A relativistic kinetic energy with a linear-plus-cubic potential on the line

(a) A particle on the line has H = √(p² + M²) + V with M = 2 and V = |x|³ + 4|x| (ħ = c = 1). Enclose its lowest energy E₀.
(b) As in (a), with V = 2|x|³ + 4|x|.
(c) As in (a), with V = 9|x|³ + 4|x|.

Bounds are rounded outwards (lower ones down, upper ones up). Gaps and percentages come from the rounded numbers as printed.

(a) As e^(−t|p|) preserves positivity, Barta's |p| ≥ (|p|φ)/φ holds for φ > 0. On the Poisson kernel b(b² + x²)^(−1), |p| acts as −∂/∂b. Take x > 0, since all terms are even. By Cauchy–Schwarz, √(p² + M²) ≥ k|p| + M√(1 − k²) for 0 ≤ k ≤ 1.

φ = (9/64 + x²)^(−1) gives |p| ≥ (3/8 − 8x²/3)/(9/64 + x²). With k = 3/5 and U = V + (3/5)((3/8 − 8x²/3)/(9/64 + x²)),
  (64x² + 9)(U − 23/15) = 64x⁵ + 265x³ − 3008x²/15 + 36x + 3/5 = (x − 3/8)²(64x³ + 48x² + 292x + 107/60) + (149/15)(x − 3/16)² ≥ 0
so E₀ ≥ 23/15 + 8/5 = 47/15 > 3.13.

Upper bound. The state ψ = e^(−a²x²/2) has ⟨H⟩ ≤ √(a²/2 + 4) + 1/(√π·a³) + 4/(√π·a), by concavity of the root. That is least near a = 2.37, and a = 5/2 gives E₀ ≤ √114/4 + 8/(125√π) + 8/(5√π) < 3.61.

So 3.13 ≤ E₀ ≤ 3.61, a gap of 32% of the height above M + min V (1.50). Numerically (uncertified) E₀ ≈ 3.503. On the same scale the lower bound misses it by 25%, and the upper by 7.1%.

(b) φ = (9/64 + x²)^(−1) gives |p| ≥ (3/8 − 8x²/3)/(9/64 + x²). With k = 3/5 and U = V + (3/5)((3/8 − 8x²/3)/(9/64 + x²)),
  (64x² + 9)(U − 25/16) = 128x⁵ + 274x³ − 1012x²/5 + 36x + 27/80 = (x − 7/20)²(128x³ + 448x²/5 + 106200x/343 + 135/49) + 97918x³/8575 + 3697x²/6125 ≥ 0
so E₀ ≥ 25/16 + 8/5 = 253/80 > 3.16.

Upper bound. The state ψ = e^(−a²x²/2) has ⟨H⟩ ≤ √(a²/2 + 4) + 2/(√π·a³) + 4/(√π·a), by concavity of the root. That is least near a = 2.46, and a = 5/2 gives E₀ ≤ √114/4 + 16/(125√π) + 8/(5√π) < 3.65.

So 3.16 ≤ E₀ ≤ 3.65, a gap of 32% of the height above M + min V (1.54). Numerically (uncertified) E₀ ≈ 3.538. On the same scale the lower bound misses it by 25%, and the upper by 7.3%.

(c) φ = (81/625 + x²)^(−1) gives |p| ≥ (9/25 − 25x²/9)/(81/625 + x²). With k = 3/5 and U = V + (3/5)((9/25 − 25x²/9)/(81/625 + x²)),
  (625x² + 81)(U − 5/3) = 5625x⁵ + 3229x³ − 6250x²/3 + 324x = x²(x − 1/3)²(5625x + 3750) + 5104x(x − 1/4)² + 52x² + 5x ≥ 0
so E₀ ≥ 5/3 + 8/5 = 49/15 > 3.26.

Upper bound. The state ψ = e^(−a²x²/2) has ⟨H⟩ ≤ √(a²/2 + 4) + 9/(√π·a³) + 4/(√π·a), by concavity of the root. That is least near a = 2.86, and a = 3 gives E₀ ≤ √34/2 + 1/(3√π) + 4/(3√π) = 5/(3√π) + √34/2 < 3.86.

So 3.26 ≤ E₀ ≤ 3.86, a gap of 35% of the height above M + min V (1.71). Numerically (uncertified) E₀ ≈ 3.712. On the same scale the lower bound misses it by 26%, and the upper by 8.7%.